The bottom of a frustrated band on an infinite decorated chain of four sites per cell

The operator cᵢ† puts a particle on site i. H is the sum of h over all shifts of the site numbers by multiples of 4. Enclose the lowest one-particle energy E₀ for
  (a) h = (−c₁†c₂ − c₁†c₅ + 2c₂†c₃ − c₂†c₄ + 2c₃†c₄ − c₃†c₈ − c₄†c₅ + h.c.) + c₁†c₁ + 2c₂†c₂
  (b) h = (−c₁†c₂ + 2c₁†c₅ − c₂†c₃ + c₂†c₄ + c₃†c₄ + 2c₃†c₈ − c₄†c₅ + h.c.) + 2c₁†c₁ + c₃†c₃ + c₄†c₄
  (c) h = (c₁†c₂ + c₁†c₅ + 2c₂†c₃ − 2c₂†c₄ + 2c₃†c₄ + c₃†c₈ − 2c₄†c₅ + h.c.) + c₂†c₂
  (d) h = (−c₁†c₂ + c₁†c₅ + 2c₂†c₃ − c₂†c₄ + 2c₃†c₄ − c₃†c₈ − c₄†c₅ + h.c.) + c₁†c₁ + c₂†c₂ + c₄†c₄

Bounds are rounded outwards (lower ones down, upper ones up). Percentages come from the rounded numbers as printed.

(a) For amplitudes that gain a phase z = exp(ik) per cell, H becomes
  [1 − z − z⁻¹, −1, 0, −z⁻¹]
  [−1, 2, 2, −1]
  [0, 2, 0, 2 − z]
  [−z, −1, 2 − z⁻¹, 0]
Making every hopping negative can only lower E₀, as replacing ψ by |ψ| shows. The least ratio Hψ/ψ of any positive ψ is then a lower bound (Barta). With all hoppings negative and z = 1, (3, 3, 5, 5) goes to (−11, −12, −21, −21), so E₀ ≥ −21/5 = −4.2.

With the true signs, and x = cos k in [−1, 1], the leading minors of H + 3.9 are
  −2x + 4.9 ≥ 2.9, least at x = 1
  −11.8x + 27.91 ≥ 16.11, least at x = 1
  −38.02x + 89.249 ≥ 51.229, least at x = 1
  −47.2x² + 49.962x + 127.2011 ≥ 30.0391, least at x = −1
The last is never negative and the others are positive, so by Sylvester's criterion E₀ ≥ −3.9. But det(H + 3.8) = −46.4x² + 55.456x + 101.7296 is −0.1264 at x = −1, so a level lies below −3.8.

Hence −3.9 ≤ E₀ ≤ −3.8, a gap of 2.2% of the upper bound's depth below the spectrum's mean (at 3/4). Numerically (uncertified) E₀ ≈ −3.8004, so the lower bound has over 99% of the slack.

(b) Now H(z) is
  [2 + 2z + 2z⁻¹, −1, 0, −z⁻¹]
  [−1, 0, −1, 1]
  [0, −1, 1, 1 + 2z]
  [−z, 1, 1 + 2z⁻¹, 1]
With all hoppings negative and z = 1, (7, 5, 5, 6) goes to (−25, −18, −18, −21), so E₀ ≥ −18/5 = −3.6.

With the true signs, the leading minors of H + 2.9 are
  4x + 4.9 ≥ 0.9, least at x = −1
  11.6x + 13.21 ≥ 1.61, least at x = −1
  41.24x + 46.619 ≥ 5.379, least at x = −1
  −54.4x² + 16.596x + 72.5441 ≥ 1.5481, least at x = −1
So E₀ ≥ −2.9. But det(H + 2.8) = −52.8x² + 7.968x + 57.7136 is −3.0544 at x = −1, so a level lies below −2.8.

Hence −2.9 ≤ E₀ ≤ −2.8, a gap of 2.6% of the upper bound's depth below the spectrum's mean (at 1). Numerically E₀ ≈ −2.8683, so the upper bound has 68% of the slack.

(c) Now H(z) is
  [z + z⁻¹, 1, 0, −2z⁻¹]
  [1, 1, 2, −2]
  [0, 2, 0, 2 + z]
  [−2z, −2, 2 + z⁻¹, 0]
With all hoppings negative and z = 1, (7, 6, 7, 9) goes to (−38, −33, −39, −47), so E₀ ≥ −39/7 ≥ −5.58.

With the true signs, the leading minors of H + 4.6 are
  2x + 4.6 ≥ 2.6, least at x = −1
  11.2x + 24.76 ≥ 13.56, least at x = −1
  43.52x + 95.496 ≥ 51.976, least at x = −1
  −44.8x² − 7.648x + 62.2016 ≥ 9.7536, least at x = 1
So E₀ ≥ −4.6. But det(H + 4.5) = −44x² − 15.25x + 37.1875 is −22.0625 at x = 1, so a level lies below −4.5.

Hence −4.6 ≤ E₀ ≤ −4.5, a gap of 2.1% of the upper bound's depth below the spectrum's mean (at 1/4). Numerically E₀ ≈ −4.5703, so the upper bound has 70% of the slack.

(d) Now H(z) is
  [1 + z + z⁻¹, −1, 0, −z⁻¹]
  [−1, 1, 2, −1]
  [0, 2, 0, 2 − z]
  [−z, −1, 2 − z⁻¹, 1]
With all hoppings negative and z = 1, (3, 4, 6, 5) goes to (−12, −16, −23, −20), so E₀ ≥ −4.

With the true signs, the leading minors of H + 3.6 are
  2x + 4.6 ≥ 2.6, least at x = −1
  9.2x + 20.16 ≥ 10.96, least at x = −1
  25.12x + 54.176 ≥ 29.056, least at x = −1
  52.8x² + 130.192x + 78.4896 ≥ 1.0976, least at x = −1
So E₀ ≥ −3.6. But det(H + 3.5) = 52x² + 117.75x + 58.4375 is −7.3125 at x = −1, so a level lies below −3.5.

Hence −3.6 ≤ E₀ ≤ −3.5, a gap of 2.4% of the upper bound's depth below the spectrum's mean (at 3/4). Numerically E₀ ≈ −3.5878, so the upper bound has 88% of the slack.